A ferromagnet with one antiferromagnetic bond on a strip of four triangles

For spins ½, Dᵢⱼ = 1/4 − Sᵢ·Sⱼ projects a pair on its singlet. Up to which K is the polarized state, of energy 0, a ground state?
  (a) H = 3D₁₂ + 2D₁₃ + 4D₂₃ + 2D₂₄ + 2D₃₄ + 2D₃₅ + 4D₄₅ + 3D₅₆ − K·D₄₆
  (b) H = 2D₁₂ + 3D₁₃ + D₂₃ + 2D₂₄ + 3D₃₄ + 3D₃₅ + 2D₄₆ + 2D₅₆ − K·D₄₅
  (c) H = 4D₁₂ + 4D₁₃ + 4D₂₃ + 3D₂₄ + D₃₄ + 4D₄₅ + 4D₄₆ + 4D₅₆ − K·D₃₅
  (d) H = 3D₁₂ + D₁₃ + D₂₄ + D₃₄ + D₃₅ + 2D₄₅ + D₄₆ + 2D₅₆ − K·D₂₃

Bounds are rounded outwards (lower ones down, upper ones up).

(a) By the octopus inequality of Caputo, Liggett and Richthammer, a star of positive couplings obeys Σᵢ JᵢDₖᵢ ≥ Σ JᵢJⱼDᵢⱼ/ΣJ, summed over the pairs of its ends, just as a star of conductances equals a mesh. Remove sites 1, 2, 3 and 5 in turn:
  3D₁₂ + 2D₁₃ ≥ (6/5)D₂₃, making (26/5)D₂₃
  (26/5)D₂₃ + 2D₂₄ ≥ (13/9)D₃₄, making (31/9)D₃₄
  (31/9)D₃₄ + 2D₃₅ ≥ (62/49)D₄₅, making (258/49)D₄₅
  (258/49)D₄₅ + 3D₅₆ ≥ (86/45)D₄₆
So H ≥ (86/45 − K)D₄₆, whatever the number of flipped spins.

One flipped spin with amplitudes cᵢ has 2⟨ψ|Dᵢⱼ|ψ⟩ = (cᵢ − cⱼ)². Take the network's voltages, in reverse order: c₄ = 135, c₆ = 0,
  c₅ = (86c₄ + 49c₆)/135 = 86
  c₃ = (31c₄ + 18c₅)/49 = 117
  c₂ = (13c₃ + 5c₄)/18 = 122
  c₁ = (3c₂ + 2c₃)/5 = 120
Then 2⟨ψ|H|ψ⟩ = 3·2² + 2·3² + 4·5² + 2·13² + 2·18² + 2·31² + 4·49² + 3·86² − 135²K = 34830 − 18225K. The threshold is exactly K = 86/45 ≈ 1.9111.

Subtracting the mean of c leaves this unchanged, and makes the squared norm 68594 − 580²/6 = 37582/3. At K = 2, then, the ground-state energy is at least 86/45 − 2 = −4/45 ≥ −0.0889 and at most (34830 − 36450)/(2·(37582/3)) ≤ −0.0646. Numerically (uncertified) it is −0.065.

(b) Remove sites 1, 2, 3 and 6 in turn:
  2D₁₂ + 3D₁₃ ≥ (6/5)D₂₃, making (11/5)D₂₃
  (11/5)D₂₃ + 2D₂₄ ≥ (22/21)D₃₄, making (85/21)D₃₄
  (85/21)D₃₄ + 3D₃₅ ≥ (255/148)D₄₅
  2D₄₆ + 2D₅₆ ≥ D₄₅, making (403/148)D₄₅
So H ≥ (403/148 − K)D₄₅.

The voltages are c₄ = 148, c₅ = 0,
  c₆ = (c₄ + c₅)/2 = 74
  c₃ = (85c₄ + 63c₅)/148 = 85
  c₂ = (11c₃ + 10c₄)/21 = 115
  c₁ = (2c₂ + 3c₃)/5 = 97
Then 2⟨ψ|H|ψ⟩ = 2·18² + 3·12² + 30² + 2·33² + 3·63² + 3·85² + 2·74² + 2·74² − 148²K = 59644 − 21904K. The threshold is exactly K = 403/148 ≈ 2.7230.

The squared norm becomes 57239 − 519²/6 = 24691/2. At K = 3, then, the ground-state energy is at least 403/148 − 3 = −41/148 ≥ −0.2771 and at most (59644 − 65712)/(2·(24691/2)) ≤ −0.2457. Numerically it is −0.249.

(c) Remove sites 1, 2, 6 and 4 in turn:
  4D₁₂ + 4D₁₃ ≥ 2D₂₃, making 6D₂₃
  6D₂₃ + 3D₂₄ ≥ 2D₃₄, making 3D₃₄
  4D₄₆ + 4D₅₆ ≥ 2D₄₅, making 6D₄₅
  3D₃₄ + 6D₄₅ ≥ 2D₃₅
So H ≥ (2 − K)D₃₅.

The voltages are c₃ = 18, c₅ = 0,
  c₄ = (c₃ + 2c₅)/3 = 6
  c₆ = (c₄ + c₅)/2 = 3
  c₂ = (2c₃ + c₄)/3 = 14
  c₁ = (c₂ + c₃)/2 = 16
Then 2⟨ψ|H|ψ⟩ = 4·2² + 4·2² + 4·4² + 3·8² + 12² + 4·6² + 4·3² + 4·3² − 18²K = 648 − 324K. The threshold is exactly K = 2.

The squared norm becomes 821 − 57²/6 = 559/2. At K = 3, then, the ground-state energy is at least 2 − 3 = −1 and at most (648 − 972)/(2·(559/2)) = −324/559 ≤ −0.5796. Numerically it is −0.624.

(d) Remove sites 1, 6, 5 and 4 in turn:
  3D₁₂ + D₁₃ ≥ (3/4)D₂₃
  D₄₆ + 2D₅₆ ≥ (2/3)D₄₅, making (8/3)D₄₅
  D₃₅ + (8/3)D₄₅ ≥ (8/11)D₃₄, making (19/11)D₃₄
  D₂₄ + (19/11)D₃₄ ≥ (19/30)D₂₃, making (83/60)D₂₃
So H ≥ (83/60 − K)D₂₃.

The voltages are c₂ = 60, c₃ = 0,
  c₄ = (11c₂ + 19c₃)/30 = 22
  c₅ = (3c₃ + 8c₄)/11 = 16
  c₆ = (c₄ + 2c₅)/3 = 18
  c₁ = (3c₂ + c₃)/4 = 45
Then 2⟨ψ|H|ψ⟩ = 3·15² + 45² + 38² + 22² + 16² + 2·6² + 4² + 2·2² − 60²K = 4980 − 3600K. The threshold is exactly K = 83/60 ≈ 1.3833.

The squared norm becomes 6689 − 161²/6 = 14213/6. At K = 2, then, the ground-state energy is at least 83/60 − 2 = −37/60 ≥ −0.6167 and at most (4980 − 7200)/(2·(14213/6)) ≤ −0.4685. Numerically it is −0.547.